Relaxation rate of a birth–death process with cooperatively repressed production

A count n = 0, 1, 2, … rises by one at rate b(n) = 3n²/(n² + 9) + 50/(n² + 25) (cooperative self-activation + cooperatively repressed production) and falls by one at rate d(n) = 0.5n (decay). Bound the generator's gap Δ, with no cut-off on n.

Bounds are rounded outwards (lower ones down, upper ones up), and the constant B in Hardy's inequality is rounded up. Percentages come from the printed bounds.

For any observable f, the differences f(n+1) − f(n) decay under a tridiagonal matrix whose row n is −d(n), a(n) = b(n) + d(n+1), −b(n+1). Constants drop out, so its lowest level is Δ. A positive trial vector with successive ratios v(n) gives Chen's Barta-type bound Δ ≥ inf κ(n), κ = a(n) − d(n)/v(n−1) − b(n+1)v(n).
With v = 1, κ = (n⁸ + 4n⁷ + 74n⁶ + 300n⁵ + 2075n⁴ + 1732n³ + 15186n² − 36900n + 32400)/[2(n² + 9)(n² + 2n + 26)(n² + 2n + 10)(n² + 25)], and runs 18/65, 11/145, 0.177, 0.331, 0.434, 0.486, …. Its least value is at n = 1, so Δ ≥ 11/145.

From π(n+1)/π(n) = b(n)/d(n+1), the equilibrium π runs 0.0049, 0.020, 0.044, 0.077, 0.114, 0.144, 0.154, 0.141, 0.113, 0.080, 0.051, 0.029, 0.015, 0.0073, 0.0033, …, with median 6. Hardy's inequality gives Δ ≥ 1/(4B), where B is the largest product of a tail's probability and the resistance Σ1/(πb) between it and the median. From the unrounded π, the largest on each side are 0.145 × 9.33 for n ≤ 3 and 0.189 × 6.99 for n ≥ 9. So Δ ≥ 1/(4 × 1.36) ≥ 0.183.

To force κ ≥ x, take p(n) = b(n+1)v(n) from the pivots p(n) = a(n) − x − b(n)d(n)/p(n−1). Long values of b, d and a are shown to five digits, but used unrounded:
n | b | d | a | p at x = 0.44, rounded down | at 0.46, up
0 | 2 | 0 | 2.5 | 2.06 | 2.04
1 | 289/130 | 0.5 | 419/130 | 2.24 | 2.22
2 | 998/377 | 1 | 3127/754 | 2.52 | 2.5
3 | 101/34 | 1.5 | 169/34 | 2.76 | 2.73
4 | 3.1395 | 2 | 5.6395 | 2.92 | 2.88
5 | 109/34 | 2.5 | 211/34 | 3.02 | 2.97
6 | 982/305 | 3 | 4099/610 | 3.08 | 3.01
7 | 3.2102 | 3.5 | 7.2102 | 3.12 | 3.02
8 | 3.1919 | 4 | 7.6919 | 3.15 | 3.01
9 | 1681/530 | 4.5 | 4331/530 | 3.2 | 2.97
10 | 1718/545 | 5 | 8.6523 | – | 2.89
11 | 3.1348 | 5.5 | 9.1348 | – | 2.71
12 | 3.1194 | 6 | 9.6194 | – | 2.26
13 | 3.1060 | 6.5 | 10.106 | – | 0.713
14 | 3.0945 | 7 | 10.595 | – | −20.2
As p(9) ≥ b(10), continue with v = 1. Then κ(10 + j) − 0.44 ≥ (3j⁸ + 252j⁷ + 9462j⁶ + 209444j⁵ + 3010485j⁴ + 28785044j³ + 177587490j² + 637897700j + 1002345000)/[50(j² + 22j + 130)(j² + 20j + 109)(j² + 22j + 146)(j² + 20j + 125)] ≥ 0, so Δ ≥ 0.44. The pivot −20.2 shows that a finite block has a level at or below 0.46, so Δ ≤ 0.46.

The same two tests, with x optimized:
pivots kept | tail v | Δ ≥ | Δ ≤ | width over the best upper bound | seconds
3 | 1 | 0.155 | 1.34 | 263% | 0.5
6 | 1 | 0.383 | 0.776 | 87% | 0.5
9 | 1 | 0.441 | 0.561 | 27% | 0.5
13 | 1 | 0.45080 | 0.465 | 3.1% | 0.5
16 | 1 | 0.451216 | 0.4525 | 0.28% | 0.5
19 | 1 | 0.451239 | 0.451304 | 0.014% | 0.5
22 | 1 | 0.451239 | 0.451242 | <0.001% | 0.5

So 0.451239 ≤ Δ ≤ 0.451242, a width of under 0.001% of the upper bound. Hardy reaches 41% of that bound, and v = 1 reaches 17%. The test function n has ⟨b⟩/Var n ≈ 3.12/6.78, about 1.02 times that bound (uncertified).